E⊗e Jahn–Teller model with spin–orbit splitting: lowest level of a sector

A doublet (σz = ±1, σ₊ = σ₋† = |↑⟩⟨↓|) couples to the two circular components a and b of an untruncated vibration. In units of a's quantum,
H = a†a + b†b + 0.1σz + 0.6(aσ₊ + a†σ₋) + 0.6(b†σ₊ + bσ₋).
Enclose the lowest energy E among the states that H connects to |0,0,↓⟩ (no quanta in a, none in b).

Bounds are rounded outwards (lower ones down, upper ones up). Gaps, misses and percentage errors come from the printed numbers.

aσ₊ annihilates |0,0,↓⟩, and b†σ₊ and a†σ₋ alternately generate |0,0,↓⟩, |0,1,↑⟩, |1,1,↓⟩, |1,2,↑⟩, |2,2,↓⟩, …. In this chain d(n) = ⟨n|H|n⟩ and β(n) = ⟨n−1|H|n⟩², counting sites from 0.
|j,j,↓⟩: d(2j) = j + j − 0.1 = 2j − 0.1, β(2j) = 0.36j.
|j,j+1,↑⟩: d(2j+1) = j + (j+1) + 0.1 = 2j + 1.1, β(2j+1) = 0.36(j+1).
Thus d = −0.1, 1.1, 1.9, 3.1, 3.9, 5.1, 5.9, 7.1, … and β = 0, 0.36, 0.36, 0.72, 0.72, 1.08, 1.08, 1.44, ….

For any weight q > 0, a link can lower the energy by at most qψ(n)² + (β/q)ψ(n−1)², by a completed square. So H ≥ diag R, with R(n) = d(n) − q(n) − β(n+1)/q(n+1) and q(0) = 0. The weights q(2j) = 2j and q(2j+1) = 1.25(j+1) give
R(2j) = 2j − 0.1 − 2j − 0.288 = −0.388,
R(2j+1) = 2j + 1.1 − 1.25(j+1) − 0.18 = 0.75j − 0.33.
So R = −0.388, −0.33, −0.388, 0.42, −0.388, … and E ≥ R(0) = −0.388.

Now keep sites 0 to 3 exact. For the tail, q(2j) = 1.6j and q(2j+1) = 1.6(j+1) give
R(2j) = 2j − 0.1 − 1.6j − 0.225 = 0.4j − 0.325,
R(2j+1) = 2j + 1.1 − 1.6(j+1) − 0.225 = 0.4j − 0.725.
Beyond site 3, R(n) ≥ R(5) = 0.075 ≥ x = −0.3768, so there the pivots of H − x, eliminated inwards by p(n) = d(n) − x − β(n+1)/p(n+1), are at least q(n). From q(4) = 3.2, rounding down:
p(3): 3.4768 − 0.72/3.2 → 3.2518
p(2): 2.2768 − 0.72/3.2518 → 2.0553
p(1): 1.4768 − 0.36/2.0553 → 1.3016
p(0): 0.2768 − 0.36/1.3016 → 0.0002
All are positive, so E ≥ −0.3768. The state ψ = (100, −46, 13, −3) has Σψ² = 12294 and Σdψ² = −1000 + 2327.6 + 321.1 + 27.9 = 1676.6, and the links subtract 2(4600√0.36 + 598√0.36 + 39√0.72) ≥ 6303.7, so ⟨H⟩ ≤ (1676.6 − 6303.7)/12294 ≤ −0.3763.

The coupling lowers the level by S = d(0) − E ≈ 0.277. Each row is a separate certificate, whose pivots keep more digits than the worked ones.
last site kept | lower (pivots) | upper (chain cut there) | gap/S | time
1 | −0.386 | −0.348 | 0.14 | 3 ms
2 | −0.3767 | −0.3736 | 0.011 | 3 ms
3 | −0.37662 | −0.37640 | 7.9e-4 | 4 ms
4 | −0.3765683 | −0.3765592 | 3.3e-5 | 4 ms
5 | −0.37656749 | −0.37656712 | 1.3e-6 | 4 ms
6 | −0.376567405 | −0.376567394 | 4.0e-8 | 3 ms

The bound −0.388 misses by 4.1% of S, of which 94.4% is ⟨R⟩ − R(0) and 5.6% the dropped squares. Uncertified, ⟨a†a⟩ ≈ 0.0157, ⟨b†b⟩ ≈ 0.189 and ⟨σz⟩ ≈ −0.653.

Second-order perturbation theory about site 0 gives −0.1 − 0.36/1.2 ≈ −0.400, which is too low by 8.5% of S. Fourth order adds (0.36/1.2²)(0.36/1.2 − 0.36/2) ≈ 0.030, and the sum, −0.370, is too high by 2.4% of S.

With the couplings scaled by λ, new round weights, and the miss and S taken from each row's upper bound:
λ | bound from the least R | E | its miss/S
0.25 | −0.118750 | [−0.118635, −0.118634] | 0.62%
0.5 | −0.17500 | [−0.17326, −0.17325] | 2.4%
1.5 | −0.7480 | [−0.6806, −0.6805] | 12%
2 | −1.1200 | [−1.0655, −1.0654] | 5.7%
3 | −2.1250 | [−2.0548, −2.0547] | 3.6%